Delsarte–Yudin bounds for 55 particles on the sphere S² with the flat-topped repulsion exp(−(r/0.8)⁸)

N = 55 classical particles lie on the unit sphere in ℝ³, and r is the chord between two. The energy E sums exp(−(r/0.8)⁸) over all 1485 pairs, and E₀ is its minimum. Particles may coincide.

Bounds are rounded outwards (lower ones down, upper ones up). Gaps and the slack on the trial come from the printed bounds, and shares of the slack are rounded so that they add up.

Write exp(−(r/0.8)⁸) as f(t), with t = x·y = 1 − r²/2. The zonal polynomials of S² are P₁ = t, P₂ = (3t² − 1)/2, P₃ = (5t³ − 3t)/2, P₄ = (35t⁴ − 30t² + 3)/8, P₅ = (63t⁵ − 70t³ + 15t)/8, … By the addition theorem, each structure factor S_k = 1 + (2/55) Σ_pairs P_k(t) is a sum of squares. For h = Σ c_k P_k,
E = 1512.5 c₀ − 27.5 h(1) + Σ_pairs (f − h) + 27.5 Σ_(k≥1) c_k S_k,
so E₀ ≥ 1512.5 c₀ − 27.5 h(1) if h ≤ f and c₁, c₂, … ≥ 0. Numerically f = 0.145 + 0.367 P₁ + 0.422 P₂ + 0.303 P₃ + 0.0883 P₄ − 0.104 P₅ − 0.189 P₆ − 0.151 P₇ + … The negative P₅ term rules out h = f.

Linear programs find h, and interval arithmetic proves h ≤ f. The dual optimum (uncertified) gives a particle w partners at each contact point t, and its first negative S_k shows the least degree worth trying next. Up to degree 2 nothing beats h = 0 noticeably.
degree | t (w) with w ≥ 0.01 | f(t) | lower bound | next S_k ≤ −0.002 (k ≤ 30) | seconds
3 | −0.586 (26.9), 0.547 (27.1) | <10⁻¹², 0.018 | 13.2 | S₄ = −19 | 0.03
4 | −1 (5.5), −0.36 (25.6), 0.555 (20.9), 1 (2.1) | <10⁻¹², <10⁻¹², 0.024, 1 | 71.6 | S₅ = −11 | 0.03
5 | −0.844 (10.8), −0.239 (21.1), 0.539 (19.3), 1 (2.8) | <10⁻¹², <10⁻¹², 0.013, 1 | 83.9 | S₈ = −0.79 | 0.03
8 | −1 (0.17), −0.838 (10.8), −0.235 (21), 0.541 (19.2), 1 (2.8) | <10⁻¹², <10⁻¹², <10⁻¹², 0.015, 1 | 83.9 | S₉ = −4.6 | 0.03
11 | −0.863 (9.6), −0.397 (9.9), −0.148 (12.8), 0.542 (19), 1 (2.8) | <10⁻¹², <10⁻¹², <10⁻¹², 0.015, 1 | 84.80 | S₁₆ = −0.60 | 0.03
16 | −0.866 (9.3), −0.706 (0.36), −0.39 (10.1), −0.144 (12.4), 0.541 (19), 1 (2.8) | <10⁻¹², <10⁻¹², <10⁻¹², <10⁻¹², 0.015, 1 | 84.81 | S₂₃ = −0.47 | 0.04
30 | −0.866 (9.3), …, −0.383 (10), −0.143 (12.2), 0.541 (19), 1 (2.8) | <10⁻¹², …, <10⁻¹², <10⁻¹², 0.015, 1 | 84.82 | – | 0.07

The best of 300 descents puts the particles on 14 sites, to within r = 0.02: 1 site holding 5, 11 sites holding 4 and 2 sites holding 3. Between sites t runs from −1 to 0.59. Its S_k start 0.040, 0.0084, 0.24, 0.044, 0.47, 10, 9.7. Its verified energy gives 84.82 ≤ E₀ ≤ 94.41. Relative to the upper bound, the gap is 86% at degree 3, 24% at 4, 11% at 5, 11% at 8, 10% at 11, 10% at 16 and 10% at 30.

A short certificate is exactly
h = 0.0734 + 0.207 P₁ + 0.274 P₂ + 0.247 P₃ + 0.148 P₄ + 0.05 P₅,
with h ≤ f proved on 16 subintervals. It has h(1) = 0.9994 against f(1) = 1, so E₀ ≥ 83.5. Its slack on the trial is 10.9. From unrounded values, the S_k supply 25.2% of that, including S₁ (2.1%), S₃ (14.9%) and S₅ (6.0%). The table shares out the rest, assigning the trial's pairs to the nearest local minimum of f − h.
t | P₁, P₂, P₃, P₄, P₅ | f | h | pairs | share of slack
−0.844 | −0.844, 0.569, −0.237, −0.076, 0.306 | <10⁻¹² | −0.0001 | 255 | 5.1%
−0.234 | −0.234, −0.418, 0.319, 0.183, −0.332 | <10⁻¹² | −0.0003 | 593 | 15.9%
0.539 | 0.539, −0.064, −0.417, −0.345, −0.001 | 0.0135 | 0.0132 | 555 | 53.3%
1 | 1, 1, 1, 1, 1 | 1.0000 | 0.9994 | 82 | 0.5%

The same h gives E₀ ≥ 0.0367N² − 0.4997N for every N.
N | lower | trial's sites × occupancy | upper
53 | 76.6 | 2×5 + 10×4 + 1×3 | 88.6
54 | 80.0 | 2×5 + 11×4 | 92.2
55 | 83.5 | 1×5 + 11×4 + 2×3 | 94.41
56 | 87.1 | 4×5 + 9×4 | 100.4
57 | 90.7 | 6×5 + 6×4 + 1×3 | 105.2

Must particles come close? If all pairs have r ≥ r₀, h ≤ f is only needed there, and degree 30 gives E ≥ 85.41 for r₀ = 0.05, E ≥ 90.56 for r₀ = 0.1 and E ≥ 112.9 for r₀ = 0.2. The last exceeds the upper bound, so every ground state has a pair with r < 0.2.